Weighted Anderson clusters for a spin-(3/2, 1, ½) Heisenberg strip with three sites, one triangle and one pendant spin per cell

Each cell n ∈ ℤ has spins aₙ, bₙ and cₙ of lengths 3/2, 1 and ½ (ħ = 1), and

H = Σₙ [aₙ·bₙ + aₙ·cₙ + cₙ·aₙ₊₁ + aₙ·aₙ₊₁].

Bound the ground-state energy per cell, e, by sharing each coupling among its copies in a finite cluster, equally and then optimally.

Gaps come from the printed, rounded bounds.

If the translates of K add up to H, then e is at least K's lowest level. All bounds are verified and rounded outwards. On the consecutive sites a₁, b₁, c₁, a₂ (written a₁…a₂), equal shares give

K = a₁·b₁ + a₁·c₁ + c₁·a₂ + a₁·a₂.

For total spin ½, with a₁ + b₁ and a₁ + b₁ + c₁ of lengths (½, 1), (3/2, 1), (3/2, 2) or (5/2, 2), the matrix is [[−65/12, √5/12, −5√3/12, 0], [√5/12, −43/12, √15/30, −3√15/20], [−5√3/12, √15/30, −81/20, −3/20], [0, −3√15/20, −3/20, −39/20]]. The sectors of K begin at −5.75 for total spin ½ (4 multiplets), −5.25 for 3/2 (6), −2.75 for 5/2 (5), 0.75 for 7/2 (3) and 5.25 for 9/2 (1). So e ≥ −5.75.

On c₁…a₃, equal shares give

K = a₂·b₂ + a₂·c₂ + (1/2) (c₁·a₂ + c₂·a₃) + a₂·a₃.

The lowest sectors of K begin at −4.75 for total spin 0 (4 multiplets), −5.401 for 1 (10), −(18 + √33)/4 ≈ −5.9361 for 2 (11) and −3.177 for 3 (8). So e ≥ −5.937.

The lowest multiplet has ⟨c₁·a₂⟩ = −0.77 and ⟨c₂·a₃⟩ = 0.75. To first order, moving part of a positive coupling to a copy with a higher mean raises the level. Optimizing and rounding gives

K = a₂·b₂ + a₂·c₂ + 0.24 c₁·a₂ + 0.76 c₂·a₃ + a₂·a₃.

The lowest sectors of K begin at −5.27 for total spin 0, −5.547 for 1, −5.5591 for 2 and −2.937 for 3. So e ≥ −5.560.

Matrix-product states of bond dimension χ give e ≤ −4.565 (χ = 2), −4.724 (χ = 4), −4.782 (χ = 8), −4.804 (χ = 16), −4.809 (χ = 32) and −4.811 (χ = 48). For 8 of the 13 clusters tried, picked by their results, the table has the lower bound with equal shares, that level's total spin, and the bound with optimized shares. A gap is the distance to −4.811 as a fraction of |e| ≈ 4.811.

cluster | spins | states | equal shares | total spin | gap | optimized | gap | time
a₁…a₂ | 4 | 96 | −5.75 | ½ | 20% | −5.75 | 20% | 0.01 s
a₁…b₂ | 5 | 288 | −5.480 | ½ | 14% | −5.480 | 14% | 0.01 s
a₁…c₂ | 6 | 576 | −6.040 | 1 | 26% | −5.475 | 14% | 0.04 s
c₁…c₃ | 7 | 1152 | −6.054 | ½ | 26% | −5.471 | 14% | 0.06 s
b₁…b₃ | 7 | 1728 | −6.040 | degenerate | 26% | −5.475 | 14% | 0.09 s
a₁…a₃ | 7 | 2304 | −5.247 | ½ | 9.1% | −5.011 | 4.2% | 0.1 s
a₁…b₃ | 8 | 6912 | −5.150 | ½ | 7.0% | −5.003 | 4.0% | 0.1 s
a₁…c₃ | 9 | 13824 | −5.558 | 0 | 16% | −5.003 | 4.0% | 1 s

So −5.003 ≤ e ≤ −4.811. The lower bound comes from the row a₁…b₃, by a separate certificate that is not printed. The cluster b₁…b₃, which cuts a₁·b₁, a₁·c₁, a₁·a₂ on the left and a₃·c₃, a₃·a₄ on the right, leaves an optimized gap of 0.664, which is 3.3 times the 0.200 of a₁…a₃, which cuts c₀·a₁, a₀·a₁ on the left and a₃·b₃, a₃·c₃, a₃·a₄ on the right. On a₁…a₃ optimizing gains 0.236. With the rest kept equal, reweighting aₙ·bₙ alone recovers 2% of the unrounded gain; aₙ·cₙ alone, 31%; cₙ·aₙ₊₁ alone, 53%; aₙ·aₙ₊₁ alone, 6% (separate gains need not add up).

On a₁…b₃, the rounded shares below, listed from left to right, prove e ≥ −5.009. This cluster's −5.003 in the table above uses the shares before rounding. At the optimum, some state of the lowest level gives all copies of a term one mean. The means are uncertified.

term | copies' means at equal shares | new shares | common mean at the optimum | trial state
aₙ·bₙ | −2.10, −2.04, −2.10 | 0.1, 0.8, 0.1 | −2.106 | −2.088
aₙ·cₙ | −0.97, 0.38 | 0.43, 0.57 | −0.265 | −0.271
cₙ·aₙ₊₁ | 0.38, −0.97 | 0.57, 0.43 | −0.265 | −0.264
aₙ·aₙ₊₁ | −2.49, −2.49 | 0.5, 0.5 | −2.367 | −2.188

With coupling J on aₙ·aₙ₊₁, the cluster c₁…a₃ has these rounded best shares. The upper bounds use χ ≤ 16.

J | equal-share bound | shares of cₙ·aₙ₊₁ | e ≥ | e ≤
0.25 | −4.099 | 0, 1 | −4.025 | −3.937
0.5 | −4.572 | 0.25, 0.75 | −4.322 | −3.951
1.5 | −7.480 | 0.2, 0.8 | −7.073 | −5.983
2 | −9.107 | 0.2, 0.8 | −8.730 | −7.257